Order of two Bloch levels at k = (0, 0, 1/2) in a base-centred orthorhombic lattice with space group Cmmm

A particle in the infinite continuum has H = −∇² + V, with

V = −0.2 C₁ + 0.3 C₂
C₁ = cos z
C₂ = cos x cos y cos 2z

The coordinates are the phases bᵢ·r of the conventional cell's reciprocal basis, so ∇² = ∂x² + 1.5∂y² + 0.5∂z², with energies in units of ħ²b₁²/2m. Reciprocal vectors G = (h, j, l) have integer entries with h + j even, and |G|² = h² + 1.5j² + 0.5l².

At Bloch vector k = (0, 0, 1/2), sector A is even under (x, y, z) → (−x, y, z) and (x, −y, z), and odd under (x, y, −z). Sector B is even under (−x, y, z), (x, −y, −z) and (x, y, −z). Bound their lowest levels, E_A and E_B, and Δ = E_B − E_A.

Bounds are rounded outwards (lower ones down, upper ones up). Percentages, and bounds on Δ for this V, come from the printed numbers.

Term by term, V ≥ v = −(0.2×1 + 0.3×1) = −0.5.

Sector A has symmetrized waves of kinetic energy 0.125, 1.125, 2.625, …, of which seven are needed.

function | kinetic energy t | mean square
f₁ = sin(z/2) | 0.125 | 1/2
f₂ = sin(3z/2) | 1.125 | 1/2
f₃ = cos x cos y sin(z/2) | 2.625 | 1/8
f₄ = sin(5z/2) | 3.125 | 1/2
f₅ = cos x cos y sin(3z/2) | 3.625 | 1/8
f₆ = cos x cos y sin(5z/2) | 5.625 | 1/8
f₇ = cos x cos y sin(7z/2) | 8.625 | 1/8

C₁f₁ = −(1/2) f₁ + (1/2) f₂
C₂f₁ = −(1/2) f₅ + (1/2) f₆
Vf₁ = 0.1 f₁ − 0.1 f₂ − 0.15 f₅ + 0.15 f₆
C₁f₂ = (1/2) f₁ + (1/2) f₄
C₂f₂ = −(1/2) f₃ + (1/2) f₇
Vf₂ = −0.1 f₁ − 0.15 f₃ − 0.1 f₄ + 0.15 f₇

So f₁ has energy θ = 0.125 + 0.1 = 0.225, and squared couplings (after normalization) w₂ = 0.1² = 0.01, w₅ = 0.15²/4 = 0.005625 and w₆ = 0.15²/4 = 0.005625. Orthogonal to f₁ and f₂, H ≥ t + v ≥ 2.625 − 0.5 = 2.125. So E = 0.2108 is a lower bound if the Schur complement of H − E on f₁ and f₂ is nonnegative. Each other function lowers that by at most the product of its couplings over t + v − E, which leaves 1/2 × [[a, b], [b, c]], with
a = 0.0142 − 0.005625/2.9142 − 0.005625/4.9142 ≥ 0.01112
c = 0.9142 − 0.005625/1.9142 − 0.01/2.4142 − 0.005625/7.9142 ≥ 0.9064
b = −0.1
As a > 0 and ac ≥ b², E_A ≥ 0.2108. From above, f₁ + u f₂ has energy (0.225 − 0.2 u + 1.125 u²)/(1 + u²), and u = 0.11 gives E_A ≤ 0.2141.

Sector B starts at t = 0.125, 1.125, 2.625, …, of which seven are needed.

function | t | mean square
g₁ = cos(z/2) | 0.125 | 1/2
g₂ = cos(3z/2) | 1.125 | 1/2
g₃ = cos x cos y cos(z/2) | 2.625 | 1/8
g₄ = cos(5z/2) | 3.125 | 1/2
g₅ = cos x cos y cos(3z/2) | 3.625 | 1/8
g₆ = cos x cos y cos(5z/2) | 5.625 | 1/8
g₇ = cos x cos y cos(7z/2) | 8.625 | 1/8

C₁g₁ = (1/2) g₁ + (1/2) g₂
C₂g₁ = (1/2) g₅ + (1/2) g₆
Vg₁ = −0.1 g₁ − 0.1 g₂ + 0.15 g₅ + 0.15 g₆
C₁g₂ = (1/2) g₁ + (1/2) g₄
C₂g₂ = (1/2) g₃ + (1/2) g₇
Vg₂ = −0.1 g₁ + 0.15 g₃ − 0.1 g₄ + 0.15 g₇

Here θ = 0.125 − 0.1 = 0.025, and w₂ = 0.1² = 0.01, w₅ = 0.15²/4 = 0.005625 and w₆ = 0.15²/4 = 0.005625. Keeping g₁ and g₂, with E = 0.013 below 2.625 − 0.5:
a = 0.012 − 0.005625/3.112 − 0.005625/5.112 ≥ 0.00909
c = 1.112 − 0.005625/2.112 − 0.01/2.612 − 0.005625/8.112 ≥ 1.10481
b = −0.1
As a > 0 and ac ≥ b², E_B ≥ 0.013. From above, g₁ + u g₂ has energy (0.025 − 0.2 u + 1.125 u²)/(1 + u²), and u = 0.09 gives E_B ≤ 0.0160.

So far −0.2011 ≤ Δ ≤ −0.1948, which already puts B lower. Now let P project on a sector's n functions of least kinetic energy, listed above or not. Ritz's upper bound ignores the rest. Schur's lower bound keeps the couplings to them, but lowers V to −0.5 among them. Aronszajn's lowers W = V + 0.5 ≥ 0 to WP(PWP)⁻¹PW, and also bounds the second level, which Temple's inequality needs.

sector | n | Ritz (upper) | Schur | Aronszajn | Temple | (upper − best lower)/splitting | time
A | 1 | 0.225 | 0.198 | 0.199 | 0.176 | 13% | 4 ms
A | 3 | 0.2140 | 0.2108 | 0.2109 | 0.2015 | 1.6% | 4 ms
A | 7 | 0.2124 | 0.2112 | 0.2112 | 0.2065 | 0.61% | 4 ms
A | 17 | 0.21133244 | 0.21133217 | 0.21133217 | 0.21132866 | 0.00014% | 4 ms
B | 1 | 0.025 | 0.005 | 0.006 | −0.009 | 9.6% | 4 ms
B | 3 | 0.0160 | 0.0130 | 0.0130 | 0.0057 | 1.5% | 4 ms
B | 7 | 0.0144 | 0.0132 | 0.0132 | 0.0090 | 0.61% | 4 ms
B | 17 | 0.01331863 | 0.01331837 | 0.01331837 | 0.01331555 | 0.00013% | 4 ms

Hence −0.19801407 ≤ Δ ≤ −0.19801354, and B is lower. Among all the levels at this k (uncertified), E_A is band 2 and E_B is band 1.

First-order perturbation theory gives Δ = −0.2. Second order gives 0.225 − 0.01/1 − 0.005625/3.5 − 0.005625/5.5 ≈ 0.21237 for A, which is provably too high, by about 0.52% of |Δ|. For B it gives 0.025 − 0.01/1 − 0.005625/3.5 − 0.005625/5.5 ≈ 0.01237, which is provably too low, by about 0.48% of |Δ|.

By Hellmann–Feynman, ⟨C⟩ is a level's slope in that term's amplitude. The means in the converged states are uncertified, and the last column is proved.

term | mean in f₁ | in state A | in g₁ | in state B | Δ without the term
C₁ | −1/2 | −0.38 | 1/2 | 0.59 | [−0.000001, 0.000001]
C₂ | 0 | −0.02 | 0 | −0.02 | [−0.199, −0.198]